Handy–Bessis bounds for the well 0.5x⁸ + 0.5x⁶ + 3x⁴ + 6x²

A particle on the whole line has H = ½p² + V, with V = 0.5x⁸ + 0.5x⁶ + 3x⁴ + 6x² and ħ = m = 1. Bound the lowest level, E₀.

Bounds, including derived ones, are rounded outwards (lower ones down, upper ones up). Widths come from the printed numbers.

The lowest state has no node, so μₜ = ∫xᵗψ dx are the moments of a positive measure. For a test function h, (H − E)h = R with
  R = −0.5h″ + (0.5x⁸ + 0.5x⁶ + 3x⁴ + 6x² − E)h.
At E = E₀, ∫Rψ dx = 0. Taking h = xᵗ for even t gives
  0.5μₜ₊₈ + 0.5μₜ₊₆ + 3μₜ₊₄ + 6μₜ₊₂ − Eμₜ − 0.5t(t − 1)μₜ₋₂ = 0
With μ₀ = 1, in terms of E, μ₂, μ₄ and μ₆,
  μ₈ = 2E − 12μ₂ − 6μ₄ − μ₆
  μ₁₀ = 2 − 2E + 12μ₂ + 2Eμ₂ − 6μ₄ − 5μ₆
  μ₁₂ = −2 − 10E + 72μ₂ − 2Eμ₂ + 42μ₄ + 2Eμ₄ − μ₆
  μ₁₄ = −10 − 2E − 10Eμ₂ + 96μ₄ − 2Eμ₄ + 43μ₆ + 2Eμ₆
  μ₁₆ = −2 + 86E + 4E² − 576μ₂ − 26Eμ₂ − 276μ₄ − 22Eμ₄ + 79μ₆ − 4Eμ₆

Their Hankel matrix must be positive. For instance,
  μ₄μ₈ − μ₆² = 2Eμ₄ − 12μ₂μ₄ − 6μ₄² − μ₄μ₆ − μ₆² ≥ 0
  μ₆μ₁₀ − μ₈² = −4E² + 48Eμ₂ + 24Eμ₄ + 2μ₆ + 2Eμ₆ − 144μ₂² − 144μ₂μ₄ − 12μ₂μ₆ + 2Eμ₂μ₆ − 36μ₄² − 18μ₄μ₆ − 6μ₆² ≥ 0
Where that fails, some h has R > 0, which the integral above forbids at E₀. At E = 1,
  h = x⁴ − 2x² + 1.7
  h″ = 12x² − 4
  R = 0.5x¹² − 0.5x¹⁰ + 2.85x⁸ + 0.85x⁶ − 7.9x⁴ + 6.2x² + 0.3
R is positive, with minimum 0.30 at x = 0. As h > 0 too, the local energy E + R/h exceeds E, and E₀ > 1 (Barta).
At E = 2.3,
  h = x⁶ − 4x⁴ + 6x² − 3
  h″ = 30x⁴ − 48x² + 12
  R = 0.5x¹⁴ − 1.5x¹² + 4x¹⁰ − 4.5x⁸ − 9.8x⁶ + 21.2x⁴ − 7.8x² + 0.9
R is positive, with minimum 0.097 at x ≈ ±0.471. Here h changes sign at x ≈ ±1.00. Kept only where h < 0, so that hR < 0, the test function is a trial state of energy below E, so E₀ < 2.3.
The table has the best bounds found as more moments are used, each with an exactly checked h. Diagonalization guides the search for E. The interval's width is relative to the first excitation energy, E₁ − E₀ ≈ 4.14.

moments up to | largest parity block | E₀ | width | seconds
x⁸ | 3 | ≥ −0.1 | — | 0.03
x¹⁰ | 3 | ≥ −0.1 | — | 0.03
x¹² | 4 | ≥ 1.3 | — | 0.04
x¹⁴ | 4 | [1.3, 2.16] | 0.21 | 0.04
x¹⁶ | 5 | [1.868, 2.16] | 0.071 | 0.04
x²⁰ | 6 | [1.90855, 1.915] | 0.0016 | 0.06
x²⁴ | 7 | [1.90856, 1.90912] | 1.4×10⁻⁴ | 0.06
x²⁸ | 8 | [1.90887, 1.908955] | 2.1×10⁻⁵ | 0.08
x³² | 9 | [1.9089346, 1.90893800] | 8.2×10⁻⁷ | 0.1
x⁴⁰ | 11 | [1.90893771, 1.90893773] | 4.8×10⁻⁹ | 0.1

Any positive factor may multiply both the measure and the test function, which changes the recursion. With moments up to x¹⁶, and factors scaled to the diagonalized state's size:

factor | E₀ | width
exp(−x²) | [1.899, 1.9101] | 0.0027
exp(−2x²) | [1.9080, 1.9132] | 0.0013
exp(−5x²) | [1.78, 2.01] | 0.056
exp(−x⁴) | ≤ 3.6 | —
exp(−3x⁴) | ≤ 2.6 | —
exp(−8x⁴) | ≤ 2.8 | —

With the factor exp(−2x²),
  R = −0.5h″ + 4xh′ + (0.5x⁸ + 0.5x⁶ + 3x⁴ − 2x² + 2 − E)h
  0.5μₜ₊₈ + 0.5μₜ₊₆ + 3μₜ₊₄ − 2μₜ₊₂ + [2(2t + 1) − E]μₜ − 0.5t(t − 1)μₜ₋₂ = 0
At E = 1.885,
  h = x⁶ − 6x⁴ + 3x² + 27
  h′ = 6x⁵ − 24x³ + 6x
  h″ = 30x⁴ − 72x² + 6
  R = 0.5x¹⁴ − 2.5x¹² + 1.5x¹⁰ − 5x⁸ + 58.615x⁶ − 36.69x⁴ + 6.345x² + 0.105
R is positive, with minimum 0.10 at x = 0. Also h > 0, so E₀ > 1.885.
At E = 1.92,
  h = x⁴ − 0.37x² − 4.1
  h′ = 4x³ − 0.74x
  h″ = 12x² − 0.74
  R = 0.5x¹² + 0.315x¹⁰ + 0.765x⁸ − 5.16x⁶ + 4.52x⁴ − 0.7896x² + 0.042
R is positive, with minimum 0.0030 at x ≈ ±0.326. Here h changes sign at x ≈ ±1.49, so E₀ < 1.92.

moments up to | E₀ with this factor | width | seconds
x⁸ | ≥ 1.68 | — | 0.02
x¹⁰ | [1.79, 2.37] | 0.14 | 0.03
x¹² | [1.79, 1.918] | 0.031 | 0.04
x¹⁴ | [1.892, 1.9132] | 0.0051 | 0.04
x¹⁶ | [1.9080, 1.9132] | 0.0013 | 0.04
x²⁰ | [1.90870, 1.90902] | 7.7×10⁻⁵ | 0.05
x²⁴ | [1.908931, 1.908955] | 5.8×10⁻⁶ | 0.07
x²⁸ | [1.9089363, 1.9089383] | 4.8×10⁻⁷ | 0.08
x³² | [1.90893767, 1.90893784] | 4.1×10⁻⁸ | 0.1

Together, these bounds put E₀ in [1.90893771, 1.90893773].

Perturbation theory about the oscillator 8x², whose lowest state is exp(−2x²), multiplies that state by 1 + h₁ + h₂ + …, with
  h₁ = (671x² − 1836x⁴ − 320x⁶ − 128x⁸)/8192
  h₂ = (225363180x² + 316242675x⁴ + 166166840x⁶ + 490104720x⁸ + 174843648x¹⁰ + 72432640x¹² + 10567680x¹⁴ + 1720320x¹⁶)/14092861440
Its partial sums, of the terms as rounded, compare with the best bounds on E₀ as follows.

order | energy term | sum | (sum − nearer bound)/(E₁ − E₀)
0 and 1 | 15713/8192 ≈ 1.91809 | 1.91809 | 0.0022
2 | ≈ −0.01599 | 1.90210 | −0.0017
3 | ≈ 0.01722 | 1.91932 | 0.0025
4 | ≈ −0.03825 | 1.88107 | −0.0067
5 | ≈ 0.15468 | 2.03575 | 0.031
6 | ≈ −1.07074 | 0.96501 | −0.23

Let E* be the lowest level for odd states. With test functions x exp(−2x²) h,
  R = −0.5h″ + (4x − x⁻¹)h′ + (0.5x⁸ + 0.5x⁶ + 3x⁴ − 2x² + 6 − E)h
  0.5μₜ₊₈ + 0.5μₜ₊₆ + 3μₜ₊₄ − 2μₜ₊₂ + [2(2t + 3) − E]μₜ − 0.5t(t + 1)μₜ₋₂ = 0
  μ₈ = −12 + 2E + 4μ₂ − 6μ₄ − μ₆
  μ₁₀ = 18 − 2E − 32μ₂ + 2Eμ₂ + 10μ₄ − 5μ₆
  μ₁₂ = 54 − 10E + 28μ₂ − 2Eμ₂ − 18μ₄ + 2Eμ₄ + 15μ₆
At E = 5.97,
  h = x⁶ − 5x⁴ + 20
  h′ = 6x⁵ − 20x³
  h″ = 30x⁴ − 60x²
  R = 0.5x¹⁴ − 2x¹² + 0.5x¹⁰ − 7x⁸ + 44.03x⁶ − 41.15x⁴ + 10x² + 0.6
R is positive, with minimum 0.31 at x ≈ ±0.746. Also h > 0, so E* > 5.97.
At E = 6.09,
  h = x⁴ + 0.1x² − 4.3
  h′ = 4x³ + 0.2x
  h″ = 12x² + 0.2
  R = 0.5x¹² + 0.55x¹⁰ + 0.9x⁸ − 3.85x⁶ + 2.81x⁴ − 0.609x² + 0.087
R is positive, with minimum 0.046 at x ≈ ±0.394. Here h changes sign at x ≈ ±1.42, so E* < 6.09.
Moments up to x³² put E* in [6.04545289, 6.0454542], and E* − E₀ in [4.13651516, 4.13651649].